Is there a gap in a qutrit chain with the moves 01 ↔ 10 and 11 ↔ 20?

Each site of an infinite chain has the states |0⟩, |1⟩, |2⟩, and H = Σhᵢ, where hᵢ acts on 2 consecutive sites as P₁ + P₂ + 2P₃, with orthogonal projectors on
P₁: 3|01⟩ − |10⟩
P₂: |11⟩ + |20⟩
P₃: |21⟩
Bound Δ, the infimum of the positive spectrum over all finite defects and domain walls between zero-energy states.

All bounds are rounded outwards (lower ones down, upper ones up). The percentage width comes from the printed bounds, as does the percentage after “at least”, which is rounded down.

The moves conserve the count N(1) + 2N(2). Up to period 3, the repeating patterns on which no term acts are 0 and 2.

Upper bounds. H maps a finite defect in such patterns only to other shapes and positions of it, and any positive level among these is at least Δ (z is the Bloch phase per step, tried at ±1). A search of hundreds of defects for low levels gave these examples:
- …222 021 222… and …222 1121 222… form a closed class, which stays in place. On it 2H = [[5,1], [1,9]]. Here the lowest level is (7 − √5)/2 ≤ 2.382.
- …000 1 000… only hops, in steps of 1. On it 10H = 10 − 3z − 3z⁻¹. At z = 1 this is 2/5.
- …222 0 222… and …222 11 222… form a closed class, which stays in place. On it 2H = [[1,1], [1,5]]. Here the lowest level is (3 − √5)/2 ≤ 0.3820.
- …000 2 000… reaches more than 1000 shapes. Keeping 3, 10, 40, 200, 1000 of them, always adding the narrowest neighbour (widths up to 3, 10, 40, 200, 1000), and minimizing ⟨H²⟩/⟨H⟩, which ignores zero modes, gives Δ ≤ 0.286, 0.2523, 0.2523, 0.2523, 0.2523, the last at z = 1.

On 3 sites, h₁+h₂ splits the strings on which it acts into connected classes:
001 010 100: [[9,−3,0], [−3,10,−3], [0,−3,1]]/10, eigenvalues 0, 7/10, 13/10
011 020 101 110 200: [[14,5,−3,0,0], [5,5,0,0,0], [−3,0,10,−3,0], [0,0,−3,6,5], [0,0,0,5,5]]/10, characteristic polynomial x(400x⁴ − 1600x³ + 2164x² − 1128x + 173), eigenvalues 0, 0.259, 0.798, 1.20, 1.74
012 102 (and 1 more with this spectrum): [[9,−3], [−3,1]]/10, eigenvalues 0, 1
021 (and 3 more with this spectrum): 2
111 120 201 210: [[10,5,5,0], [5,5,0,0], [5,0,14,−3], [0,0,−3,21]]/10, characteristic polynomial 20x⁴ − 100x³ + 162x² − 90x + 9, eigenvalues 0.127, 0.934, 1.69, 2.25
211 220: [[5,1], [1,1]]/2, characteristic polynomial x² − 3x + 1, eigenvalues (3 − √5)/2, (3 + √5)/2

A short certificate, checked exactly, is M = 0.1{h₁,h₂} + 0.3{h₂,h₃} + 0.6{h₃,h₄} + 0.2{h₁,h₃} + 0.8{h₂,h₄} + {h₁,h₄} + ΣᵢΣ_P aᵢ(P) g(P) Pᵢ ≥ 0, where h = Σg(P) P:
projector | g | a₁, a₂, a₃, a₄ | g − Σa
P₁ | 1 | 0.05, 0.2, 0.5, 0.13 | 0.12
P₂ | 1 | 0.05, 0.16, 0.25, 0.42 | 0.12
P₃ | 2 | 0.55, 0.4, 0.9, 0.03 | 0.12
The anticommutators have total weight 1 at each distance up to 3, as in H², and farther terms commute and have products ≥ 0. So the translates of M add up to at most H² − 0.12H, and Δ ≥ 0.12.

Lower bounds. Let εₘ be the least nonzero level of m consecutive terms with open ends. Terms more than 1 apart commute, so their products are ≥ 0, and ‖h‖ ≤ 2. Squaring the block and adding its translates, as Knabe did, then gives Δ ≥ (mεₘ − 2)/(m − 1), which no length below makes positive. More flexibly, a semidefinite program makes Σᵢⱼhᵢhⱼ/(m − |i − j|) − γΣhᵢ/m + Y⊗1 − 1⊗Y ≥ 0 on the block, where Y acts on the excited states of m − 1 terms, within each class of strings that they connect. Over all translates Y cancels and only distant products are missing, so H² ≥ γH and Δ ≥ γ.
m | largest matrix | εₘ ≥ | in the class of | unknowns in Y | γ | seconds
2 | 5 | 0.1266 | 111 | 3 | fails (≈ −0.62) | 0.01
3 | 12 | 0.1224 | 0111 | 32 | 0.206 | 0.08
4 | 30 | 0.1216 | 00111 | 227 | 0.241 | 0.2
5 | 76 | 0.1214 | 000111 | 1508 | 0.2495 | 2
6 | 196 | 0.1214 | 0000111 | – | not run | 0.2

What mattered at m = 5. Each version of that inequality is limited by a worst block state (uncertified), whose products at distance 0, 1, … add up to about the best γ, in units of its energy. With Y = 0 it has 45, 52, 3, <1, ≈0% of its energy on successive terms, whereas Y forces equal shares.
version | % of its energy in the leading parts of h | products by distance | γ
Y = 0 | P₂: 55, P₁: 42, P₃: 3 | 1.027, −1.146, 0.020, 0.001, ≈0 | none
no products beyond distance 1 | P₁: 64, P₂: 36 | 1.000, −0.884 | 0.115
full | P₁: 61, P₂: 39 | 1.000, −0.755, 0.003, 0.001, 0.001 | 0.2495

So 0.2495 ≤ Δ ≤ 0.2523, a width of 1.1% of the upper bound. The level ε₆ ≤ 0.1215, with 45, 52, 3, <1, ≈0, ≈0% of its energy on successive terms, lies at least 51% below Δ: the ends put it inside the bulk gap.